Weighted clusters for the spin-1/2 XXZ model on the rhombus-decorated simple cubic lattice, Δ = −0.5

Spins 1/2 sit on the infinite simple cubic lattice with every bond replaced by two paths of two bonds. Its 3D cell has seven sites (A, B1 to B6), and B1(0,1,0) is B1 shifted by (0,1,0) cells. Each cell's twelve bonds are equivalent, with J = 1: A–B1, A–B1(0,1,0), A–B2, A–B2(0,0,−1), A–B3, A–B3(−1,0,0), A–B4, A–B4(0,−1,0), A–B5, A–B5(0,0,1), A–B6, A–B6(1,0,0).
H = Σ J (SˣᵢSˣⱼ + SʸᵢSʸⱼ + Δ SᶻᵢSᶻⱼ) counts each bond once, with Δ = −0.5 and ħ = 1. Bound the ground-state energy per site, e.

Bounds are rounded outwards (lower ones down, upper ones up). Gaps and percentages come from the printed numbers.

Let t be the mean of ⟨SˣSˣ + SʸSʸ⟩ over the bonds and z that of ⟨SᶻSᶻ⟩ over the bonds. Then e = (12/7)t − (6/7)z. One bond splits by its total Sᶻ, with levels −0.375, 0.625, −0.125. Term by term, e ≥ −(12/7) × 0.375 > −0.6429.

Any state bounds e from above. These repeat a unit along the given cell vectors, perhaps with commuting or disjoint gates on top, so that interval arithmetic can evaluate them on the infinite lattice.
optimized unit | repeated by | e ≤
seven unentangled spins | (1,0,0) (0,1,0) (0,0,1) | −0.4285
seven spins with 12 commuting gates exp(−iθSᶻSᶻ), one a bond, in local axes | (1,0,0) (0,1,0) (0,0,1) | −0.4331
one 14-site cluster | (1,0,0) (0,1,1) (0,1,−1) | −0.4316
one 14-site cluster joined by two 4-site gates | (1,1,0) (1,0,1) (0,1,1) | −0.4331

For Anderson's cluster bound, spread one cell's total couplings, 12 for t and −6 for z, over the matching terms in a cluster, to make an operator W. Averaged over its symmetry copies, ⟨W⟩ = 7e in the ground state, so e ≥ λ/7 for its lowest eigenvalue λ. The weights can be tuned, and other terms added with weights that cancel over equivalent places, since neither changes that average. These are six of 50 clusters tried with tuned weights, each the best trade-off of bound and simplicity in its size range, except V, picked as a weaker contrast:
I, A with four of its twelve neighbours: A, B2, B3, B2(0,0,−1), B3(−1,0,0)
II, A with six of its twelve neighbours: A, B1, B1(0,1,0), B2, B3, B2(0,0,−1), B3(−1,0,0)
III, A with eight of its twelve neighbours: A, B2, B3, B2(0,0,−1), B3(−1,0,0), B5, B6, B5(0,0,1), B6(1,0,0)
IV, a bond with ten of its twelve neighbours: A, B1, B4(0,−1,0), A(0,−1,0), B2, B3, B2(0,0,−1), B3(−1,0,0), B5, B6, B5(0,0,1), B6(1,0,0)
V, an octagon with four of its 36 neighbours: A, B1, A(0,−1,0), B2(0,−1,0), A(0,−1,1), B1(0,0,1), A(0,0,1), B2, B4(0,−1,0), B5(0,0,1), B4(0,−1,1), B5(0,−1,1)
VI, A with its twelve neighbours: A, B1, B2, B3, B4, B5, B6, B1(0,1,0), B2(0,0,−1), B3(−1,0,0), B4(0,−1,0), B5(0,0,1), B6(1,0,0)

The table has certified lower bounds on e, with the number of free weights in brackets. The gap is from a row's best bound to the best trial state's energy, relative to that energy's magnitude, 0.4331.
cluster | sites | bonds | equal weights | tuned weights | added pair terms | added four-site terms | gap | seconds
I | 5 | 4 | −0.4741 | none free | none free | none free | 9.5% | <0.1
II | 7 | 6 | −0.4605 | none free | none free | none free | 6.3% | 0.2
III | 9 | 8 | −0.4532 | none free | none free | none free | 4.6% | 0.5
IV | 12 | 12 | −0.4525 | −0.4486 (4) | −0.4486 (10) | −0.4486 (145) | 3.6% | 4
V | 12 | 16 | −0.4586 | none free | none free | none free | 5.9% | 0.7
VI | 13 | 12 | −0.4454 | none free | none free | not run | 2.8% | 0.5
The 9 sites of III beat the 12 of V by 0.0054.

Number the sites of VI from 1 to 13. Equal weights put 1 for t on 1–2, 1–3, 1–4, 1–5, 1–6, 1–7, 1–8, 1–9, 1–10, 1–11, 1–12, 1–13; −0.5 for z on 1–2, 1–3, 1–4, 1–5, 1–6, 1–7, 1–8, 1–9, 1–10, 1–11, 1–12, 1–13. For total Sᶻ = 1/2, 3/2, 5/2, 7/2, 9/2, W's lowest levels are −3.1178, −3.0594, −2.9394, −2.7500, −2.4761, and no other sector goes below the least of them. Interval Cholesky factorization proves W ≥ −3.1178, so e ≥ −0.4454.

So −0.4454 ≤ e ≤ −0.4331, which is 0.0046 to 0.0169 below the unentangled state's −0.4285. Quantum Monte Carlo on 1512 sites at temperature 1/40 gives an uncertified −0.4352 ± 0.0002, 83% of the way from the lower bound to the upper.
uncertified mean | optimum of cluster VI | best trial state | difference × coefficient in e
t | −0.2698 | −0.2575 | 0.0211
z | −0.0200 | −0.0097 | −0.0088
The last column adds up to 0.0123, which is cluster VI's gap.

Retuning cluster IV, without added terms, at other values of Δ gives these bounds, beside its uncertified means:
Δ | e ≥ | t | z
−1.1 | −0.4715 | 0.00 | 0.25
−0.9 | −0.4325 | −0.27 | −0.02
−0.7 | −0.4405 | −0.27 | −0.02
−0.3 | −0.4568 | −0.27 | −0.02
−0.1 | −0.4653 | −0.27 | −0.02
0.3 | −0.4826 | −0.27 | −0.03
Used as a trial state at another Δ, the original ground state has energy e + ((12/7)z)(Δ + 0.5), which can't be below that row's bound. Since e ≤ −0.4331, Δ = 0.3 gives z ≥ (−0.4826 + 0.4331)/(48/35) ≥ −0.037 and Δ = −0.9 gives z ≤ (−0.4325 + 0.4331)/(−24/35) ≤ 0.000.